Ground-state bootstrap of a chain of quartic oscillators

On the whole of ℝ³, with ħ = 1, H = ½(p_x² + p_y² + p_z²) + V and
  V = 0.1(x⁴ + y⁴ + z⁴) + [(x² − y²)² + (y² − z²)²].
Bound the ground energy E₀ on both sides.

Bounds, including derived ones, are rounded outwards (lower ones down, upper ones up). Widths, growth factors and percentages come from the printed numbers.

Expanded, V = 1.1x⁴ − 2x²y² + 2.1y⁴ − 2y²z² + 1.1z⁴. The ground state is invariant under z → −z, y → −y, x → −x and (x, z) → (z, x). The partial derivatives of V are
  V_x = 4.4x³ − 4xy²
  V_y = −4x²y + 8.4y³ − 4yz²
  V_z = −4y²z + 4.4z³
Stationarity, ⟨[H, O]⟩ = 0, gives
  O = xp_x: ⟨p_x²⟩ = 4.4⟨x⁴⟩ − 4⟨x²y²⟩
  O = yp_y: ⟨p_y²⟩ = −4⟨x²y²⟩ + 8.4⟨y⁴⟩ − 4⟨y²z²⟩
So E₀ = ⟨ε⟩, with ε = 3.3x⁴ − 6x²y² + 6.3y⁴ − 6y²z² + 3.3z⁴.

Every state has ⟨O†O⟩ ≥ 0, and the ground state also has ⟨O†[H, O]⟩ ≥ 0, as O cannot lower its energy. For O = ∂_x + W, with a polynomial W, these are ⟨P⟩ ≥ 0 and ⟨N⟩ ≥ 0, where
  P = xV_x + W² − W_x, N = ½V_xx − 2WV_x + 0.5|∇W|², and likewise in the other variables.

From below:
  O = ∂_x + 0.6x: P₁ = 4.4x⁴ − 4x²y² + 0.36x² − 0.6
  O = ∂_y + 0.6y: P₂ = −4x²y² + 8.4y⁴ − 4y²z² + 0.36y² − 0.6
  O = ∂_z + 0.6z: P₃ = −4y²z² + 4.4z⁴ + 0.36z² − 0.6
  ε − 0.5P₁ − 0.5P₂ − 0.5P₃ = 1.1x⁴ − 2x²y² + 2.1y⁴ − 2y²z² + 1.1z⁴ − 0.18x² − 0.18y² − 0.18z² + 0.9
This equals 0.6 + vᵀGv, where the positive pivots of G's Gaussian elimination show that it is a sum of squares:
  v = (z², y², x², 1), G = [1.1, −1, 0, −0.09; −1, 2.1, −1, −0.09; 0, −1, 1.1, −0.09; −0.09, −0.09, −0.09, 0.3], pivots ≈ 1.1, 1.2, 0.26, 0.057
Hence E₀ ≥ 0.6.

From above:
  O = ∂_x + 4.9x: N₄ = −43.12x⁴ + 39.2x²y² + 6.6x² − 2y² + 12.005
  O = ∂_y + 6.7y: N₅ = 53.6x²y² − 112.56y⁴ + 53.6y²z² − 2x² + 12.6y² − 2z² + 22.445
  O = ∂_z + 4.9z: N₆ = 39.2y²z² − 43.12z⁴ − 2y² + 6.6z² + 12.005
  −ε − 0.1N₄ − 0.08N₅ − 0.1N₆ = 1.012x⁴ − 2.208x²y² + 2.7048y⁴ − 2.208y²z² + 1.012z⁴ − 0.5x² − 0.608y² − 0.5z² − 4.1966
This equals −7 + vᵀGv:
  v = (z², y², x², 1), G = [1.012, −1.104, 0, −0.25; −1.104, 2.7048, −1.104, −0.304; 0, −1.104, 1.012, −0.25; −0.25, −0.304, −0.25, 2.8034], pivots ≈ 1.0, 1.5, 0.20, 0.24
Hence E₀ ≤ 7.

Give weight 1 to x, y and z and weight 2 to each momentum. Both conditions, for all O up to a total weight, and stationarity, for products of two such O, form a semidefinite program in the moments. Its least and greatest ⟨H⟩ bound E₀, and its duals are checked exactly. The width between the bounds is relative to the zero-point energy, E₀ − min V ≈ 1.92.

constraints | free moments | lower | upper | width | seconds
⟨V⟩ with position moments only | 6 | 0 | none | — | 0.04
weight 2, without ⟨O†[H, O]⟩ ≥ 0 | 6 | 0.65 | none | — | 0.04
weight 2 (13 operators) | 6 | 0.65 | 6.21 | 2.9 | 0.05
weight 3 (32 operators) | 14 | 1.893 | 2.25 | 0.19 | 0.2
weight 4 (71 operators) | 27 | 1.91560 | 1.927 | 0.0059 | 0.3
weight 5 (140 operators) | 49 | 1.916374 | 1.91650 | 6.6×10⁻⁵ | 0.8
weight 6 (259 operators) | 81 | 1.91638907 | 1.9163906 | 8.0×10⁻⁷ | 4
weight 7 (448 operators) | 131 | 1.91638953 | 1.91638956 | 1.6×10⁻⁸ | 30

Trial states give E₀ ≤ 1.941 (Hartree product) and E₀ ≤ 1.91638958 (24 oscillator states a variable). The bootstrap's upper bound passes the first at weight 4.

With constraints left out at weight 5, each bound's distance from the opposite end of the best interval, [1.91638953, 1.91638956], grows by the factor in brackets:

restriction | lower | upper
no product of two momenta | 1.91605 (×22) | 1.9185 (×19)
no O above weight 2 mixes three variables | 1.916362 (×1.8) | 1.91669 (×2.7)
⟨O†O⟩ only to weight 4 | 1.916319 (×4.5) | 1.9183 (×17)
no O of weight 5 acts on x or z | 1.91573 (×42) | 1.9238 (×67)
no O of weight 5 acts on y | 1.91580 (×38) | 1.9233 (×63)

The same constraints bound other means. The further columns are uncertified.

mean of | certified at weight 5 | a loose optimum at weight 2, without ⟨O†[H, O]⟩ ≥ 0 | Hartree product state
x² | [0.32834, 0.32841] | 0.8550 | 0.32
y² | [0.28978, 0.28986] | 0.85 | 0.28
x²y² | [0.10978, 0.10985] | 0.73 | 0.089
x²z² | [0.11051, 0.11062] | 0.73 | 0.10
x⁴ | [0.28309, 0.28315] | 0.7310 | 0.27
p_x² | [0.80643, 0.80651] | 0.29 | 0.82

The loose optimum has ⟨x⁴⟩/⟨x²⟩² = 1.00, as if |x| took a single value, while the true ratio is in [2.624, 2.627]. The covariance of x² and y² is in [0.01458, 0.01471], so they are correlated. A Gaussian with variances 0.29, 0.25 and 0.29 gives E₀ ≤ 2.021, above the best upper bound by 5.4% of the zero-point energy.